Anticommutation bounds for Ising bonds with mixed axes in a field on an elongated pentagonal pyramid

With Pauli matrices X, Y, Z on 11 sites, H is the sum of
−XᵢXⱼ on i–j = 1–6, 1–11, 2–11, 3–11, 4–9, 4–11, 5–10, 5–11, 6–10, 9–10
−2ZᵢZⱼ on i–j = 1–2, 1–5, 2–3, 2–7, 3–4, 3–8, 4–5, 6–7, 7–8, 8–9
−Zᵢ on every site
Bound its lowest eigenvalue E₀.

Bounds, including those on the stars' eigenvalues, are rounded outwards (lower ones down, upper ones up). Percentages come from the printed bounds.

The 31 terms alone give E₀ ≥ −21×1 − 10×2 = −41. If strings P anticommute in pairs, (Σ cP)² = Σ c². Split H into such groups, and add up their minima:
  −X₁X₆ − 2Z₆Z₇ ≥ −√5
  −X₁X₁₁ − 2Z₁Z₂ ≥ −√5
  −X₂X₁₁ − 2Z₂Z₇ ≥ −√5
  −X₃X₁₁ − 2Z₃Z₈ ≥ −√5
  −X₄X₉ − 2Z₄Z₅ ≥ −√5
  −X₄X₁₁ − 2Z₃Z₄ ≥ −√5
  −X₅X₁₀ − 2Z₁Z₅ ≥ −√5
  −X₅X₁₁ − Z₅ ≥ −√2
  −X₆X₁₀ − Z₁₀ ≥ −√2
  −X₉X₁₀ − 2Z₈Z₉ ≥ −√5
  the 11 terms left, one by one, ≥ −13
So E₀ ≥ −8×√5 − 2×√2 − 2×2 − 9×1 ≥ −33.717.

Halving some terms between two groups does better:
  −X₁X₆ − 2Z₆Z₇ ≥ −√5
  −0.5X₁X₁₁ − 2Z₁Z₂ ≥ −√4.25
  −0.5X₁X₁₁ − Z₁ ≥ −√1.25
  −0.5X₂X₁₁ − 2Z₂Z₇ ≥ −√4.25
  −0.5X₂X₁₁ − Z₂ ≥ −√1.25
  −0.5X₃X₁₁ − 2Z₂Z₃ ≥ −√4.25
  −0.5X₃X₁₁ − 2Z₃Z₈ ≥ −√4.25
  −X₄X₉ − 2Z₃Z₄ ≥ −√5
  −0.5X₄X₁₁ − Z₄ ≥ −√1.25
  −0.5X₄X₁₁ − Z₁₁ ≥ −√1.25
  −X₅X₁₀ − 2Z₄Z₅ ≥ −√5
  −0.5X₅X₁₁ − 2Z₁Z₅ ≥ −√4.25
  −0.5X₅X₁₁ − Z₅ ≥ −√1.25
  −0.5X₆X₁₀ − Z₆ ≥ −√1.25
  −0.5X₆X₁₀ − Z₁₀ ≥ −√1.25
  −0.5X₉X₁₀ − 2Z₈Z₉ ≥ −√4.25
  −0.5X₉X₁₀ − Z₉ ≥ −√1.25
  the 4 terms left, one by one, ≥ −5
So E₀ ≥ −3×√5 − 6×√4.25 − 8×√1.25 − 2 − 3×1 ≥ −33.022.

Or split H into stars, each with the field on a site and half of each of its bonds. Their lowest eigenvalues are at least −3.163 for {1,4,5}, −4.032 for {2,3}, −2.237 for {6,9}, −4 for {7,8}, −1.803 for {10} and −2.693 for {11}, so E₀ ≥ −34.523.

From above, take a stabilizer state with Z₁ = Z₂ = Z₃ = Z₄ = Z₅ = Z₆ = Z₇ = Z₈ = Z₉ = Z₁₀ = Z₁₁ = +1. Then Z₁Z₂ = Z₁·Z₂ = +1, Z₁Z₅ = Z₁·Z₅ = +1, Z₂Z₃ = Z₂·Z₃ = +1, Z₂Z₇ = Z₂·Z₇ = +1, Z₃Z₄ = Z₃·Z₄ = +1, Z₃Z₈ = Z₃·Z₈ = +1, Z₄Z₅ = Z₄·Z₅ = +1, Z₆Z₇ = Z₆·Z₇ = +1, Z₇Z₈ = Z₇·Z₈ = +1 and Z₈Z₉ = Z₈·Z₉ = +1. The other 10 terms average 0, as each anticommutes with one of these (X₁X₆ with Z₁, X₁X₁₁ with Z₁, X₂X₁₁ with Z₂, X₃X₁₁ with Z₃, X₄X₉ with Z₄, X₄X₁₁ with Z₄, X₅X₁₀ with Z₅, X₅X₁₁ with Z₅, …). So E₀ ≤ −10×2 − 11×1 = −31.

A Lanczos vector on 2048 states certifies E₀ ≤ −31.86628. Relative to that upper bound, the groups are 3.6% off, the stars 8.3% and the stabilizer state 2.7%. A moment bound minimizes ⟨H⟩ requiring only ⟨O†O⟩ ≥ 0, for O in the span of 1 and:
  the 33 single Paulis (80 moments after symmetry): E₀ ≥ −34.102, 7.0% off
  the 31 terms, knowing only which anticommute (Lovász): E₀ ≥ −32.862, 3.1% off
  the terms, with their true products (213 moments): E₀ ≥ −32.616, 2.4% off
  + all strings on a site or bond (1265 moments, 1 s): E₀ ≥ −31.8667, 0.0013% off
  + products of touching terms (1865 moments, 3 s): E₀ ≥ −31.8664, <0.001% off

Uncertified means of each type of term:
term | Lovász | last relaxation | a ground state
XX | 0.359 | 0.182 | 0.182
ZZ | 0.944 | 0.970 | 0.970
Z | 0.945 | 0.968 | 0.968